Energy bounds for the spin-½ Heisenberg–Ising chain with bonds from the substitution A → AB, B → BBBA

An infinite chain has spins Sₙ of length ½ (ħ = 1). A bond of type A adds 0.25 Sₙ·Sₙ₊₁ to H, and one of type B adds SᶻₙSᶻₙ₊₁. The letters are those of the infinite word that A → AB, B → BBBA generates. Bound the ground-state energy per site, e.

Bounds are rounded outwards (lower ones down, upper ones up). Gaps come from the printed bounds.

The word begins ABBBBABBBABBBABBBAABBBBA. The letter counts transform by [[1, 1], [1, 3]], with leading eigenvalue 2 + √2, so A and B have frequencies (2 − √2)/2 and √2/2. Counting longer words in the substituted ones gives theirs likewise. Share each term equally among the windows of three spins that hold it. H is the sum of the windows' operators, so e is at least the mean of their lowest levels.

bonds | frequency | operator | lowest level
AA | (8 − 5√2)/14 | 0.125 S₁·S₂ + 0.125 S₂·S₃ | −0.125
AB | (3 − √2)/7 | 0.125 S₁·S₂ + 0.5 Sᶻ₂Sᶻ₃ | −(1 + 2√5)/32 ≈ −0.1710
BA | (3 − √2)/7 | 0.5 Sᶻ₁Sᶻ₂ + 0.125 S₂·S₃ | −(1 + 2√5)/32 ≈ −0.1710
BB | (−6 + 9√2)/14 | 0.5 Sᶻ₁Sᶻ₂ + 0.5 Sᶻ₂Sᶻ₃ | −0.25

So e ≥ −0.2060.

On four spins equal shares give −0.2048. Shares may depend on the word, if they still add up along the chain. These optimized and rounded ones do better:

bonds | frequency | operator | lowest level
AAB | (8 − 5√2)/14 | 0.04 S₁·S₂ + 0.12 S₂·S₃ + 0.36 Sᶻ₃Sᶻ₄ | −0.1512
ABA | (13 − 9√2)/14 | 0.08 S₁·S₂ + 0.28 Sᶻ₂Sᶻ₃ + 0.09 S₃·S₄ | −0.1526
ABB | (−1 + √2)/2 | 0.08 S₁·S₂ + 0.64 Sᶻ₂Sᶻ₃ | −(1 + 2√17)/50 ≈ −0.1849
BAA | (8 − 5√2)/14 | 0.36 Sᶻ₁Sᶻ₂ + 0.12 S₂·S₃ + 0.05 S₃·S₄ | −0.1558
BAB | (−2 + 3√2)/14 | 0.36 Sᶻ₁Sᶻ₂ + 0.08 S₂·S₃ + 0.36 Sᶻ₃Sᶻ₄ | −(1 + √85)/50 ≈ −0.2044
BBA | (−1 + √2)/2 | 0.64 Sᶻ₂Sᶻ₃ + 0.09 S₃·S₄ | −0.1887
BBB | (1 + 2√2)/14 | Sᶻ₂Sᶻ₃ | −0.25

So e ≥ −0.2019.

On five spins equal shares give −0.2036. These optimized and rounded ones do better:

bonds | frequency | operator | lowest level
AABA | (13 − 9√2)/14 | 0.04 S₁·S₂ + 0.12 S₂·S₃ + 0.54 Sᶻ₃Sᶻ₄ + 0.03 S₄·S₅ | −0.2015
AABB | (−5 + 4√2)/14 | 0.04 S₁·S₂ + 0.2 S₂·S₃ + Sᶻ₃Sᶻ₄ + 0.34 Sᶻ₄Sᶻ₅ | −0.4167
ABAB | (13 − 9√2)/14 | 0.08 S₁·S₂ + 0.46 Sᶻ₂Sᶻ₃ + 0.22 S₃·S₄ + Sᶻ₄Sᶻ₅ | −0.4635
ABBB | (−1 + √2)/2 | 0.22 Sᶻ₃Sᶻ₄ | −0.055
BAAB | (8 − 5√2)/14 | 0.54 Sᶻ₁Sᶻ₂ + 0.12 S₂·S₃ + 0.02 S₃·S₄ | −0.1836
BABB | (−2 + 3√2)/14 | 0.34 Sᶻ₄Sᶻ₅ | −0.085
BBAA | (8 − 5√2)/14 | 0.18 Sᶻ₁Sᶻ₂ + 0.46 Sᶻ₂Sᶻ₃ + 0.08 S₃·S₄ + 0.03 S₄·S₅ | −0.1982
BBAB | (−15 + 12√2)/14 | 0.18 Sᶻ₁Sᶻ₂ + Sᶻ₂Sᶻ₃ + 0.24 S₃·S₄ + Sᶻ₄Sᶻ₅ | −0.6192
BBBA | (−1 + √2)/2 | 0.26 Sᶻ₂Sᶻ₃ + 0.01 S₄·S₅ | −0.0725
BBBB | (8 − 5√2)/14 | 0.44 Sᶻ₂Sᶻ₃ + 0.56 Sᶻ₃Sᶻ₄ | −0.25

So e ≥ −0.2016.

From above, cut the chain into blocks in symmetrized ground states, so that cut bonds average to zero. For example, open blocks have ground energies −0.188 for A, −0.250 for B, −0.468 for AAB, −0.479 for ABA, −0.592 for ABB, −0.578 for BAB and −0.750 for BBB. Optimized cuts give e ≤ −0.119 for blocks of up to 2 spins, −0.173 for 4, −0.182 for 6, −0.189 for 8, −0.1915 for 10, −0.1929 for 12 and −0.1946 for 14. With up to six, the main blocks are BBB (40% of the spins), BBBB (30%) and BBBA (21%). After 5 substitutions A and B become blocks of 232 and 560 spins that tile the chain with the frequencies of A and B. On them, matrix-product states of bond dimension 16 have energies of at most −46.348 and −112.292, so the mean energy over the mean length gives e ≤ −0.20041.

In the optimized lower bounds below, each window may pass to the next any operator on their common spins, which can beat the shares printed above. A gap is the distance to −0.20041, as a fraction of |e| ≈ 0.20041.

spins | words | equal shares | gap | optimized | gap | time
3 | 4 | −0.2060 | 2.8% | −0.2060 | 2.8% | 0.2 s
4 | 7 | −0.2048 | 2.2% | −0.20141 | 0.50% | 0.4 s
5 | 10 | −0.2036 | 1.6% | −0.20066 | 0.12% | 0.9 s
6 | 13 | −0.2031 | 1.3% | −0.20066 | 0.12% | 3 s

Hence −0.20066 ≤ e ≤ −0.20041. The lower bound comes from the optimized windows of five spins in this table, by a separate certificate that is not printed.